Proving the ground-state spin of a wheel with 6 spokes as a hopping varies

The seven sites have one orbital each, and the 12 bonds are 1–2–…–7, 1–6, 1–7, 2–7, 3–7, 4–7 and 5–7. The Hamiltonian is H = −t Σ hᵢⱼ + Σ εᵢnᵢ + U Σ nᵢ↑nᵢ↓, where hᵢⱼ = Σσ (c†ᵢσ cⱼσ + h.c.) hops along a bond. Here t = −1 and U = 4, so energies are in units of |t|. The site energy εᵢ is −3 on site 7, and 0 elsewhere.

Let H(λ) be this Hamiltonian with the hopping on 1–7 multiplied by λ. E(S) is the finite model's lowest energy with six electrons and total spin S. Which spin is lowest at each point of 1.2 ≤ λ ≤ 2.4?

Lower bounds are rounded down, intervals where the spin is proved are rounded inwards, and those that contain a crossing outwards. Percentages come from the printed intervals.

Values on a grid prove nothing in between, but each E is a minimum of functions linear in λ, and so is concave. It therefore lies above the chord through any two lower bounds, between their points, and below the straight line ⟨H(λ)⟩ of any one trial state, whose slope is that state's hopping energy on the scaled bonds per unit λ. The lower bounds below come from verified Cholesky factorizations (the numbers of multiplets are 490 for S = 0 and 588 for S = 1; 0.7 s in all), and the lines from the lowest state at each point, rounded upwards.

λ | E(0) ≥ | line above E(0) | E(1) ≥ | line above E(1) | other spins ≥
1.2 | −9.6699 | −8.3575 − 1.0936λ | −9.8378 | −8.8663 − 0.8095λ | −8.3124
1.8 | −10.4062 | −7.989 − 1.3428λ | −10.4364 | −8.3409 − 1.164λ | −8.9860
2 | −10.6811 | −7.8706 − 1.4052λ | −10.6783 | −8.1718 − 1.2532λ | −9.2468
2.4 | −11.2646 | −7.6468 − 1.5073λ | −11.2093 | −7.8629 − 1.3943λ | −9.8058

The lines above E(1) from λ = 1.2 and 1.8 meet at λ ≈ 1.482087, at a height of −10.0660. The nearest rival chord, under E(0), is at −10.0161 there and clears both ends too, so S = 1 on that whole interval. Between λ = 1.8 and 2, the chord under E(0) minus the line −8.3409 − 1.164λ above E(1) goes from 0.0299 to −0.0122, which gives S = 1 from 1.8 up to 1.942. Between λ = 2 and 1.8, the chord under E(1) minus the line −7.8706 − 1.4052λ above E(0) goes from 0.0027 to −0.03644, which gives S = 0 from 2 down to 1.987. The points were chosen one at a time, each near the middle of a long stretch that was still open. Using every interval's chords and the lines from its two ends, they decide this much:

point added | proved | share of the range left open
1.2 and 2.4 | S = 1 on (1.2, 1.52); S = 0 on (2.25, 2.4) | 61%
2 | S = 1 on (1.2, 1.73); S = 0 on (2, 2.4) | 23%
1.8 | S = 1 on (1.2, 1.976); S = 0 on (1.987, 2.4) | 0.92%

The triplet and the singlet cross somewhere in 1.976 ≤ λ ≤ 1.987. At λ = 2 their lines' slopes are −1.2532 and −1.4052, so raising λ favours the singlet.